Frustrating spins 5/2 on a 5-site fragment of the triangular lattice

All 5 sites have spin s = 5/2. H = Σ J Sᵢ·Sⱼ over 5 bonds:
J = 1 on 1–3, 2–5, 3–4, 4–5
J = x on 1–4
As x rises from 0, bound the first point x* at which the ground state's total spin changes.

Bounds are rounded outwards (lower ones down, upper ones up), and the intercepts and slopes of the states' lines are rounded up. Percentages come from the printed bounds.

Write H = A + xB. For x ≤ 0, Lieb–Mattis applies to the sublattices {1,2,4} and {3,5}, of spins 3×5/2 = 15/2 and 2×5/2 = 5, so S = 5/2. Let E be the lowest energy with S = 5/2, and F that of the other 12 sectors. Certified diagonalization (<0.1 s) gives, at x = 0:
S | multiplets | energy ≥ | slope ⟨B⟩ ≤
1/2 | 45 | −26.427 | 3.152
3/2 | 84 | −28.001 | 4.558
5/2 | 111 | −29.487 | 5.972
7/2 | 120 | −27.179 | 5.911
9/2 | 115 | −24.234 | 5.813
11/2 | 100 | −20.646 | 5.684
The 7 sectors left out have energy ≥ −16.399.

Split B into solvable pieces:
  S₁·S₄ ≥ −(5/2)×(5/2 + 1) = −8.75
So B ≥ −8.75. By Weyl, F ≥ −28.001 − 8.75x while E's state at x = 0 gives E ≤ −29.486 + 5.972x, so x* ≥ 1.485/14.722 ≥ 0.100.

E and F are concave, so they lie above their chords and below their states' lines ⟨A⟩ + x⟨B⟩. The spin holds while one of E's lines is under F's chords, and has changed once one of F's lines is under E's chords. A coarse scan first finds the spin changed at x = 1, so start there.
x = 1: E ≥ −24.883 with line −20.723 − 4.159x, and F ≥ −27.051 (S = 1/2) with line −23.803 − 3.246x.
  −29.486 + 5.972x minus F's chord is −1.485 at 0 and 3.537 at 1, so x* ≥ 1×1.485/5.022 ≥ 0.29.
  −23.803 − 3.246x minus E's chord is 5.684 at 0 and −2.166 at 1, so x* ≤ 1×5.684/7.85 ≤ 0.73.
x = 0.5: E ≥ −26.585 with line −29.347 + 5.525x, and F ≥ −26.429 (S = 3/2) with line −27.279 + 1.704x.
  [0, 0.5] is safe: at worst, at 0.5, −26.584 < −26.429.
  −29.347 + 5.525x minus F's chord is −0.1555 at 0.5 and 3.229 at 1, so x* ≥ 0.5 + 0.5×0.1555/3.3845 ≥ 0.522.
  −27.279 + 1.704x minus E's chord is 0.158 at 0.5 and −0.692 at 1, so x* ≤ 0.5 + 0.5×0.158/0.85 ≤ 0.593.
x = 0.63: E ≥ −25.887 with line −29.153 + 5.186x, and F ≥ −26.246 (S = 3/2) with line −26.948 + 1.116x.
  −29.347 + 5.525x minus F's chord is −0.1555 at 0.5 and 0.37975 at 0.63, so x* ≥ 0.5 + 0.13×0.1555/0.53525 ≥ 0.5377.
  −27.279 + 1.704x minus E's chord is 0.158 at 0.5 and −0.31848 at 0.63, so x* ≤ 0.5 + 0.13×0.158/0.47648 ≤ 0.5432.
x = 0.54: E ≥ −26.3653 with line −29.3041 + 5.4424x, and F ≥ −26.3638 (S = 3/2) with line −27.1802 + 1.5121x.
  [0.5, 0.54] is safe: at worst, at 0.54, −26.365 < −26.364.
  −29.3041 + 5.4424x minus F's chord is −0.001404 at 0.54 and 0.370612 at 0.63, so x* ≥ 0.54 + 0.09×0.001404/0.372016 ≥ 0.5403.
  −27.1802 + 1.5121x minus E's chord is 0.001634 at 0.54 and −0.340577 at 0.63, so x* ≤ 0.54 + 0.09×0.001634/0.342211 ≤ 0.5405.

So 0.5403 ≤ x* ≤ 0.5405. The width is 0.037% of the lower end, and Weyl's bound reached 19% of that end. To first order in x, S = 3/2 would cross at (−28.001 + 29.487)/(5.972 − 4.558) ≈ 1.05. Classical spins start to cant near 0.500. Further diagonalization finds a ground state with S = 3/2 at x = 0.542; S = 1/2 at x = 1 and 1.5; S = 3/2 at x = 2 and 3; S = 5/2 at x = 5 and 10.